The scattering length of the potential e^(−r) − e^(−5r)/2 in the s wave, bounded by its Born series

In the continuum in three dimensions, H = −∇² + g v(r) (ħ = 1, mass ½), with v(r) = e^(−r) − e^(−5r)/2. At zero energy and ℓ = 0 the radial function R approaches 1 − a/r. How tightly do N Born terms confine a at g = −1.34 and g = 2, and what changes with v multiplied by e^(−r)?

Bounds are rounded outwards (lower ones down, upper ones up), as is the limit on the eigenvalues x, but coefficients in formulas go to the nearest. Percentages, except shares of μ, come from the printed numbers.

Expand r R = Σ(−g)ⁿfₙ from the free solution f₀ = r. Later orders are bounded and solve −fₙ₊₁″ = v fₙ with fₙ₊₁(0) = 0. Then a = m₀g − m₁g² + m₂g³ − …, with mₙ = fₙ₊₁(∞).

v f₀ = r e^(−r) − r e^(−5r)/2
f₁ = 249/125 − (2 + r)e^(−r) + (1/125 + r/50)e^(−5r)
m₀ = 249/125 = 1.992
v f₁ = 249e^(−r)/125 − (2 + r)e^(−2r) − 249e^(−5r)/250 + (126/125 + 13r/25)e^(−6r) − (1/250 + r/100)e^(−10r)
f₂ = 333427/270000 − 249e^(−r)/125 + (3/4 + r/4)e^(−2r) + 249e^(−5r)/6250 − (443/13500 + 13r/900)e^(−6r) + (3/50000 + r/10000)e^(−10r)
m₁ = 333427/270000 ≈ 1.234915
m₂ ≈ 0.8336536, m₃ ≈ 0.5694865, m₄ ≈ 0.3898074, m₅ ≈ 0.2669147, m₆ ≈ 0.1827778

These are moments of a positive measure μ on the eigenvalues x of the Birman–Schwinger kernel K = √v (−∇²)⁻¹ √v, and a = ∫ g dμ/(1 + gx). Here Tr K = 49/50 = 0.98 and Tr K² = 22009/45000 ≈ 0.48909, which exceeds each x², so 0 < x < 1/1.42. For g > −1.42, Jensen's inequality for dμ shows that (249g/125)/(1 + 333427g/537840) is below a for repulsion and above it for attraction. For x dμ it gives a ≤ 249g/125 − (333427g²/270000)/(1 + 0.675070g). For (1 − 1.42x)dμ, whose mean is (m₁ − 1.42m₂)/(m₀ − 1.42m₁) ≈ 0.214439, it gives a ≥ 0.342807g/(1 + 0.214439g) + 1.64919g/(1 + 50g/71). With m₀m₂ − m₁² ≈ 0.13562, m₀m₃ − m₁m₂ ≈ 0.10493 and m₁m₃ − m₂² ≈ 0.0082889, the two-point Gauss rule sharpens the first formula to (249g/125 + 0.306208g²)/(1 + 0.773656g + 0.0611174g²). Decimals are shown rounded, while these formulas, the Born sums and the bounds use unrounded ones. The tables use such rules for N moments, fixing nodes at the ends of the range as needed (Radau, Lobatto), and gaps are relative to a as found by direct integration.

At g = −1.34 the sector has no bound state, since 1.34 < 1.42:
N | Born sum | lower | upper | gap
1 | −2.669 | −47.4 | −2.6 | 154%
2 | −4.887 | −42.1 | −15.7 | 91%
3 | −6.893 | −39.9 | −25.9 | 48%
4 | −8.729 | −37.6 | −29.01 | 29%
5 | −10.41 | −31.1 | −29.1617 | 6.6%
6 | −11.96 | −29.30 | −29.16972 | 0.45%
7 | −13.38 | −29.1727 | −29.1698904 | 0.0096%
Direct integration (uncertified) gives −29.1698950, so the four-term sum misses by 70% and the Gauss rule by 0.55%.

At g = 2 the series diverges, its radius being below m₀/m₁ ≈ 1.613:
N | Born sum | lower | upper | gap
1 | 3.984 | 1.65 | 3.99 | 125%
2 | −0.9557 | 1.778 | 1.934 | 8.4%
3 | 5.714 | 1.849 | 1.883 | 1.8%
4 | −3.398 | 1.86577 | 1.8726 | 0.37%
5 | 9.076 | 1.86607 | 1.866449 | 0.020%
6 | −8.007 | 1.8664038 | 1.866429 | 0.0014%
Direct integration (uncertified) gives 1.8664050, so the upper bound has 91% of the slack at N = 4.

With v multiplied by e^(−r):
v f₀ = r e^(−2r) − r e^(−6r)/2
f₁ = 53/216 − (1/4 + r/4)e^(−2r) + (1/216 + r/72)e^(−6r)
m₀ = 53/216 ≈ 0.2453704
v f₁ = 53e^(−2r)/216 − (1/4 + r/4)e^(−4r) − 53e^(−6r)/432 + (7/54 + 5r/36)e^(−8r) − (1/432 + r/144)e^(−12r)
f₂ = 9217/248832 − 53e^(−2r)/864 + (3/128 + r/64)e^(−4r) + 53e^(−6r)/15552 − (71/27648 + 5r/2304)e^(−8r) + (1/41472 + r/20736)e^(−12r)
m₁ = 9217/248832 ≈ 0.03704106
m₂ ≈ 0.006072887, m₃ ≈ 0.001006879
Now Tr K = 17/72 ≈ 0.23611 and Tr K² = 149/5184 ≈ 0.028742, so 0 < x < 1/5.8. For g > −5.8, 0.0466435g/(1 + 0.0595538g) + 0.198727g/(1 + 5g/29) ≤ a ≤ 53g/216 − (9217g²/248832)/(1 + 0.163950g). At g = −1.34 that is −0.41423 ≤ a ≤ −0.414033, around the integrated −0.41409512, a gap of 0.048% instead of 48%. The Gauss rule (53g/216 + 0.00891298g²)/(1 + 0.187284g + 0.00352253g²) gives a ≤ −0.41409459. Numerically, the largest x is 1/6.018 instead of 1/1.460, and its share of μ 89% again.